A Lovász matrix for seven Pauli strings on four qubits

Each site has a spin ½ with Pauli matrices X, Y, Z, and a string is a product of these. Enclose the lowest eigenvalue E₀ of
  H = −3Z₃ − Y₄ + X₂X₃ − 2X₃Z₄ + 3Y₃Y₄ − Z₁Z₂Z₃ + 2Z₁Z₂Z₄

Bounds are rounded outwards (lower ones down, upper ones up). Percentages come from the rounded numbers as printed.

These terms anticommute:
  Z₃ with X₂X₃, X₃Z₄, Y₃Y₄
  Y₄ with X₃Z₄, Z₁Z₂Z₄
  X₂X₃ with Y₃Y₄, Z₁Z₂Z₄
  X₃Z₄ with Z₁Z₂Z₃
  Y₃Y₄ with Z₁Z₂Z₃, Z₁Z₂Z₄
On any set of mutually anticommuting strings P, Σ⟨P⟩² ≤ 1, because the operator Σ⟨P⟩P has the mean Σ⟨P⟩² and squares to that same number. These inequalities can be added with weights. The weighted sets
  1 × {Z₃, X₃Z₄}
  1 × {X₃Z₄, Z₁Z₂Z₃}
  1 × {Y₄, Z₁Z₂Z₄}
  1 × {X₂X₃, Y₃Y₄, Z₁Z₂Z₄}
  2 × {Z₃, X₂X₃, Y₃Y₄}
add up to 3⟨Z₃⟩² + ⟨Y₄⟩² + 3⟨X₂X₃⟩² + 2⟨X₃Z₄⟩² + 3⟨Y₃Y₄⟩² + ⟨Z₁Z₂Z₃⟩² + 2⟨Z₁Z₂Z₄⟩² ≤ 6. By Cauchy–Schwarz, with each squared coupling divided by its coefficient in that sum,
  ⟨H⟩² ≤ 6·(9/3 + 1 + 1/3 + 4/2 + 9/3 + 1 + 4/2) = 74,
so E₀ ≥ −√74 ≥ −8.6024.

The strings X₂X₃, Z₃, X₃Z₄, Y₄, Z₁Z₂Z₄ form an odd cycle in which only neighbours anticommute, so such sets need not be optimal. Write H = Σ hₖPₖ, in the order of H's terms. For a real symmetric N ⪰ 0, the operator Σ NₖₗPₖPₗ is a sum of squares, and the entries of anticommuting pairs drop out of it. With Nₖₗ = −4hₖhₗ for commuting pairs, take N =
  [38, −12, −4, 5, −1, −12, 24]
  [−12, 14, 4, 7, 12, −4, −11]
  [−4, 4, 4, 8, 8, 4, 2]
  [5, 7, 8, 26, 24, 5, 16]
  [−1, 12, 8, 24, 25, 2, 8]
  [−12, −4, 4, 5, 2, 21, 8]
  [24, −11, 2, 16, 8, 8, 32]
It is positive semidefinite, since
  xᵀNx = (−2x₁ + 2x₂ + 2x₃ + 4x₄ + 4x₅ + 2x₆ + x₇)² + (1/9)(7x₁ + 4x₂ + 8x₄ + 9x₅ − 6x₆ + 4x₇)² + (1/234)(61x₁ − 41x₂ + 26x₄ + 21x₆ + 76x₇)² + (1/702)(−11x₁ + 27x₂ − 43x₆ − 38x₇)² + (1/1809)(67x₁ − 13x₆ + 67x₇)² + (1/10)(10x₁ − 9x₆)² + (193/670)x₆².
All cross terms cancel in 4H² + Σ NₖₗPₖPₗ = 4·29 + 160. So H² ≤ 69 and E₀ ≥ −√69 ≥ −8.3067.

For an upper bound, take these blocks side by side (unnormalized, with Z = 1 on ↑):
  |↑⟩ on site 1, with ⟨Z₁⟩ = 1
  (2 + 2i)|↑↑↑⟩ − 7|↑↑↓⟩ + 2|↑↓↑⟩ + (2 + i)|↑↓↓⟩ + |↓↓↓⟩ on sites 2, 3 and 4, with ⟨Z₃⟩ = 47/67, ⟨Y₄⟩ = 32/67, ⟨X₂X₃⟩ = −14/67, ⟨Z₂Z₃⟩ = 49/67, ⟨Z₂Z₄⟩ = −41/67, ⟨X₃Z₄⟩ = 36/67, ⟨Y₃Y₄⟩ = −40/67
A term's mean is the product of its parts' means in the blocks. This gives ⟨H⟩ = −3·(47/67) − 32/67 − 14/67 − 2·(36/67) + 3·(−40/67) − 49/67 + 2·(−41/67) = −510/67 ≤ −7.6119.

Hence −8.3067 ≤ E₀ ≤ −7.6119, a gap of 9.1% of the trial energy's depth below the spectrum's mean (at 0). Numerically (uncertified) E₀ ≈ −7.7018, so the lower bound has 87% of the slack.